11 repelling beads joined by 12 springs

Classical beads a to k move in three dimensions. Each of the springs ab, ae, bc, cd, cf, de, fg, gh, gk, hi, ij, jk has the energy r²/2, and each of the 55 pairs of beads adds 1/r², r being their distance. Springs can cross. Enclose the lowest energy E₀.

Bounds are rounded outwards (lower ones down, upper ones up), the best c down, and energies in other dimensions up. Gaps come from the printed bounds.

For any w > 0, 1/r² ≥ m(w) − wr²/2 with m = √(2w), and equality at w = 2/r⁴. Giving each pair a weight w leaves Σ m(w) plus a quadratic form in the positions, with the matrix Ω = L − L(w), where L is the springs' graph Laplacian and L(w) that of the weights. So Ω ⪰ 0 proves E₀ ≥ Σ m(w).

Equal weights. The degrees are 2, 2, 3, 2, 2, 2, 3, 2, 2, 2, 2, and det(λ − L) = λ(λ − 1)(λ² − 5λ + 5)²(λ² − 7λ + 11)(λ³ − 6λ² + 8λ − 1). Its lowest nonzero root, 0.1392, must cover the eigenvalue 11w of L(w), so w = 0.01265 (rounded down) and E₀ ≥ 8.74.

Paths. There are 12, 15, 8, 8, 8, 4 pairs at graph distances D = 1, 2, 3, 4, 5, 6. Try w = c/D⁴. By Cauchy–Schwarz a pair's r² is at most D times the sum of r² along a shortest path, so it loads each spring there by c/D³, shared equally among such paths. The loads, divided by c, are
cf fg: 1 + 3/8 + 6/27 + 8/64 + 8/125 + 4/216 = 1.8047
bc cd gh gk: 1 + 3/8 + 2/27 + 3/64 + 4/125 + 2/216 = 1.5372
ab de hi jk: 1 + 2/8 + 1/27 + 1/64 + 2/125 + 2/216 = 1.3279
ae ij: 1 + 2/8 = 1.25
Loads up to 1 keep Ω ⪰ 0, so c ≈ 0.5541. The unrounded c gives m ≈ 1.0527, 0.2632, 0.1170, 0.0658, 0.0421, 0.0292 and E₀ ≥ 18.49. Testing Ω directly allows c = 0.6319, for 19.75.

Free weights. E is convex in the Gram matrix of the beads, so its minimum in 10 dimensions is easy to find, and its unrounded distances give the best w, here rounded down.
pairs | D | r | w | m
ab de hi jk | 1 | 1.300 | 0.699 | 1.18237
ae ij | 1 | 1.284 | 0.736 | 1.21326
bc cd gh gk | 1 | 1.372 | 0.564 | 1.06207
cf fg | 1 | 1.419 | 0.493 | 0.99298
ac ce gi gj | 2 | 2.320 | 0.069 | 0.37148
ad be hj ik | 2 | 2.044 | 0.114 | 0.47749
bd hk | 2 | 1.938 | 0.141 | 0.53104
bf df fh fk | 2 | 2.579 | 0.0452 | 0.30067
cg | 2 | 2.838 | 0.0308 | 0.24819
af ef fi fj | 3 | 3.704 | 0.0106 | 0.14560
bg ch ck dg | 3 | 3.930 | 0.00838 | 0.12946
ag ci cj eg | 4 | 5.108 | 0.00293 | 0.07655
bh bk dh dk | 4 | 4.972 | 0.00327 | 0.08087
ah ak bi bj di dj eh ek | 5 | 6.149 | 0.00139 | 0.05273
ai aj ei ej | 6 | 7.353 | 0.000684 | 0.03699
Ω has the diagonal 0.364, 0.419, 1.188, 0.419, 0.364, 0.791, 1.188, 0.419, 0.364, 0.364, 0.419, and exact elimination finds only the positive pivots 0.364, 0.170, 0.332, 0.05, 0.01, 0.193, 0.316, 0.142, 0.005, 0.009. So E₀ ≥ 21.598. Weights of 14 digits (<0.01 s) give 21.614459, and with the best of 150 descents in 3D,
21.614459 ≤ E₀ ≤ 21.614460.

Relative to the upper bound, the gap is 60% with equal weights, 14% with paths, 8.6% with the best c and under 0.0001% with free weights. The relaxed optimum spans 3 dimensions (numerically), with Σx² = 80.1, 2.70, 2.70 along its principal axes. The best energies found in 1D (32.8617) and in 2D (21.6157) obey the same bound.